Density-matrix conditions for a seven-site cluster with 14 bonds in the Hubbard model

The seven sites have one orbital each, and the 14 bonds are 1–2, 3–4–5–6–7, 1–3, 1–4, 1–5, 1–6, 1–7, 3–6, 3–7, 4–7 and 5–7. The Hamiltonian is H = −t Σ hᵢⱼ + Σ εᵢnᵢ + U Σ nᵢ↑nᵢ↓, where hᵢⱼ = Σσ (c†ᵢσ cⱼσ + h.c.) hops along a bond. Here t = −1 and U = 2, so energies are in units of |t|. The site energy εᵢ is −3 on site 1, and 0 elsewhere.

We bound E₀, the lowest energy of this finite lattice model with five electrons and any spin, by minimizing ⟨H⟩ under conditions that every two-electron density matrix obeys. The dual solutions are verified in interval arithmetic.

Bounds are rounded outwards (lower ones down, upper ones up). Gaps, gains and their percentages come from the printed numbers.

The one-electron levels are −3.957, −2, −1.225, 0 (twice), 0.208 and 3.975, so five free electrons leave an open shell, with one in the orbital at −1.225. The best determinant found gives E₀ ≤ −11.0264 and a Lanczos vector of spin 1/2 over 735 determinants gives E₀ ≤ −11.2198, a correlation energy of 0.1934.

Averaged over spin rotations and the eight permutations of the sites that preserve H, the one- and two-electron density matrices have 168 distinct entries, which fix ⟨H⟩ and are tied by ⟨Σnᵢ⟩ = 5 and ⟨c†c(Σnᵢ − 5)⟩ = 0. Condition D asks for ⟨A†A⟩ ≥ 0 for every combination A of products cc, which gives blocks of 28 singlet and 21 triplet pairs. Alone, it lets all 10 electron pairs take the ground state of two electrons with the one-body terms divided by 4. That energy is at least −1.4570 for a singlet and −1.4893 for a triplet, so E₀ ≥ 10×(−1.4893) = −14.8930. This puts 2.50 electrons in one orbital.

Q does the same for c†c†, and G for c†c less a constant, with 49 charge and 49 spin operators. T1 and T2 ask for ⟨A†A + AA†⟩ ≥ 0 with A made of ccc or of c†cc, in which three-electron terms cancel; T2 has 343 spin-½ and 147 spin-3/2 operators. Symmetry splits the blocks further.

conditions | largest block | seconds | E₀ ≥ | gap/correlation energy
DQ | 13 | 0.08 | −11.422 | 105%
DG | 19 | 0.1 | −11.2436 | 12%
DQG | 19 | 0.2 | −11.2369 | 8.8%
DQG + T1 | 34 | 0.3 | −11.2309 | 5.7%
DQG + T2 terms within a bond | 34 | 0.2 | −11.2369 | 8.8%
DQG + T2 terms on any two sites | 49 | 0.3 | −11.2340 | 7.3%
DQG + T1 + T2 | 106 | 1.7 | −11.2227 | 1.5%
DQG at Sᶻ = ½, without the spin average | 37 | 0.6 | −11.2266 | 3.5%

The optima found violate the missing conditions by these lowest eigenvalues, for A with a unit vector of coefficients over distinct products of spin orbitals.

optimum | Q (singlet, triplet) | G (charge, spin) | T1 (spin ½, 3/2) | T2 (spin ½, 3/2)
D | −1.5, −0.25 | −3.8, −0.42 | −1.5, −0.25 | −3.8, −0.42
DQ | imposed | −0.038, −0.058 | −0.028, −0.016 | −0.083, −0.073
DG | −0.030, ≥ 0 | imposed | −0.038, −0.0013 | −0.066, −0.0077
DQG | imposed | imposed | −0.0068, −0.0014 | −0.015, −0.0052
DQG + T1 | imposed | imposed | imposed | −0.0031, −0.0016

A most violated T2 operator at the DQG optimum has 1%, 44% and 55% of its weight on one, two and three sites. Of the 0.0142 that T1 and T2 gain together, T1 alone brings 42% and T2 within bonds 0%. Taking one block out of DQG lowers its unrounded bound by 0.098 for D's singlets, 0.060 for G's spin block, 0.007 for Q's singlets and 0.004 for G's charge block, and by under 0.001 for D's triplets or Q's triplets. Some of the uncertified optimal moments compare with the symmetry-averaged trial state's as follows.

moment | DQ | DQG | all five | trial state
⟨n₁⟩ | 1.518 | 1.564 | 1.565 | 1.565
⟨n₂⟩ | 0.261 | 0.225 | 0.221 | 0.220
⟨n₃⟩ | 0.616 | 0.609 | 0.608 | 0.608
⟨n₇⟩ | 0.757 | 0.775 | 0.783 | 0.784
⟨n₁↑n₁↓⟩ | 0.533 | 0.595 | 0.599 | 0.600
⟨n₂↑n₂↓⟩ | 0.0003 | 0.005 | 0.005 | 0.005
⟨n₃↑n₃↓⟩ | 0.030 | 0.049 | 0.051 | 0.051
⟨n₇↑n₇↓⟩ | 0.001 | 0.001 | 0.002 | 0.002
⟨h₁₂⟩ | −1.206 | −1.166 | −1.161 | −1.161
⟨h₁₃⟩ | −0.529 | −0.531 | −0.533 | −0.534
⟨h₁₇⟩ | −0.373 | −0.394 | −0.378 | −0.374
⟨h₃₄⟩ | −0.768 | −0.763 | −0.760 | −0.760
⟨h₃₇⟩ | −0.353 | −0.351 | −0.358 | −0.359
⟨S₁·S₂⟩ | −0.206 | −0.147 | −0.143 | −0.142
⟨S₁·S₃⟩ | −0.035 | −0.030 | −0.029 | −0.029
⟨S₁·S₇⟩ | 0.007 | −0.020 | −0.015 | −0.012
⟨S₃·S₄⟩ | −0.073 | −0.062 | −0.060 | −0.059
natural occupation 2 | 1.967 | 1.945 | 1.941 | 1.941
natural occupation 3 | 0.971 | 0.981 | 0.992 | 0.993
natural occupation 4 | 0.033 | 0.037 | 0.035 | 0.035

As U varies, the first three rungs give these lower bounds.

U | best determinant | trial spin | E₀ ≤ | DQ | DG | DQG | last gap/correlation energy
−4 | −18.658 | 1/2 | −18.848 | −45.309 | −19.947 | −19.945 | 577%
1 | −12.0565 | 1/2 | −12.1060 | −12.173 | −12.1137 | −12.1112 | 11%
2 | −11.0264 | 1/2 | −11.2198 | −11.422 | −11.2436 | −11.2369 | 8.8%
4 | −9.156 | 1/2 | −9.895 | −10.466 | −9.974 | −9.939 | 6.0%
8 | −7.532 | 1/2 | −8.675 | −9.764 | −8.973 | −8.872 | 17%
16 | −7.182 | 1/2 | −8.048 | −9.463 | −8.592 | −8.488 | 51%